The Neumann gap of a polyomino of 21 squares

· · · · A · · ·
· · · · B C D ·
· E · F G H · ·
I J K L M N O P
Q · R S T U · ·

With ∂ψ/∂n = 0 on the boundary of these 21 unit squares, the continuum −∇² has λ₁ = 0. Bound λ₂. Where does the comparison with a graph lose?

Bounds are rounded outwards (lower ones down, upper ones up). Widths come from the printed bounds.

Let m be the mean of ψ on a square. Over adjacent pairs, Σ(m − m′)² ≤ ∫|∇ψ|², and the variance within the squares is at most ∫|∇ψ|²/π². Adding the variances between and within them gives 1/λ₂ ≤ 1/a + 1/π², where a is the gap of the squares' graph Laplacian.

Dropping CH, FL, HN, KR, LS and NU leaves a tree. Join every pair of squares by its path. By Cauchy–Schwarz, 21/a is at most the largest total length of the paths through one link.

link | smaller side | sizes | each side's summed distances to it | total length
LM | EIJKLQ | 6, 15 | 13, 31 | 6×15 + 15×13 + 6×31 = 471
GM | ABCDFGH | 7, 14 | 10, 33 | 7×14 + 14×10 + 7×33 = 469
KL | EIJKQ | 5, 16 | 8, 46 | 5×16 + 16×8 + 5×46 = 438
JK | EIJQ | 4, 17 | 4, 62 | 4×17 + 17×4 + 4×62 = 384
BG | ABCD | 4, 17 | 4, 49 | 4×17 + 17×4 + 4×49 = 332
MT | RSTU | 4, 17 | 4, 42 | 4×17 + 17×4 + 4×42 = 304
MN | NOP | 3, 18 | 3, 44 | 3×18 + 18×3 + 3×44 = 240
IJ | IQ | 2, 19 | 1, 80 | 2×19 + 19×1 + 2×80 = 217
BC | CD | 2, 19 | 1, 67 | 2×19 + 19×1 + 2×67 = 191
NO | OP | 2, 19 | 1, 62 | 2×19 + 19×1 + 2×62 = 181
ST | RS | 2, 19 | 1, 60 | 2×19 + 19×1 + 2×60 = 177
IQ | Q | 1, 20 | 0, 99 | 20 + 99 = 119
CD | D | 1, 20 | 0, 86 | 20 + 86 = 106
EJ | E | 1, 20 | 0, 82 | 20 + 82 = 102
OP | P | 1, 20 | 0, 81 | 20 + 81 = 101
RS | R | 1, 20 | 0, 79 | 20 + 79 = 99
AB | A | 1, 20 | 0, 69 | 20 + 69 = 89
TU | U | 1, 20 | 0, 62 | 20 + 62 = 82
FG | F | 1, 20 | 0, 56 | 20 + 56 = 76
GH | H | 1, 20 | 0, 56 | 20 + 56 = 76

So a ≥ 7/157 and λ₂ ≥ 0.0443. The full Laplacian has the diagonal (1, 3, 3, 1, 1, 2, 4, 3, 2, 3, 3, 4, 4, 4, 2, 1, 1, 2, 3, 3, 2). With 0.115 taken off it, the pivots are 0.885, 1.76, 2.32, 0.453, 0.885, 1.89, 2.51, 1.17, 1.89, 1.22, 2.07, 2.68, 2.49, 1.92, 1.36, 0.152, −0.0012, 69.0, 4.03, 2.31, 0.0094. Only Q's is negative, so a > 0.115 and λ₂ ≥ 0.113. From above, try a bilinear ψ with these corner values:

  ·   ·   ·   · −10 −10   ·   ·   ·
  ·   ·   ·   ·  −9  −9 −10 −10   ·
  ·  17  18  −2  −5  −8  −9 −10   ·
 21  18  14   2  −3  −6  −8 −10 −11
 22  20  10   4  −1  −5  −7 −10 −11
 23  23   6   4  −1  −4  −6   ·   ·

Summed from A to U, ∫|∇ψ|² = (6 + 60 + 12 + 4 + 52 + 154 + 78 + 28 + 52 + 336 + 528 + 174 + 88 + 30 + 40 + 6 + 34 + 136 + 150 + 76 + 30)/6 = 1037/3, ∫ψ² = (3252 + 2190 + 2922 + 3424 + 10120 + 220 + 1128 + 2176 + 14788 + 8808 + 2280 + 96 + 550 + 1536 + 2776 + 3972 + 17440 + 1360 + 156 + 310 + 1104)/36 = 20152/9 and ∫ψ = 1. Without its mean, ψ gives λ₂ ≤ 0.155. On triangles of diameter h, Crouzeix–Raviart elements with Liu's correction, and conforming linear ones, give these lower and upper bounds:

h | edges | lower | upper | width/upper | time
1 | 142 | 0.123 | 0.158 | 22% | 8 ms
1/2 | 536 | 0.132 | 0.147 | 10% | 20 ms
1/4 | 2080 | 0.1367 | 0.1422 | 3.9% | 30 ms
1/8 | 8192 | 0.1383 | 0.1405 | 1.6% | 0.2 s (also bounding λ₃ to λ₆)

Test each step on an accurate normalized trial state, of energy 0.1394 (uncertified). Its Σ(m − m′)² is 0.116, which is 83% of that energy. Its means carry 99.0% of the norm, and their Rayleigh quotient on the graph is 0.117, against a ≈ 0.115. The largest jumps in m are 0.17 at JK, 0.14 at KL, 0.10 at IJ and 0.087 at LM.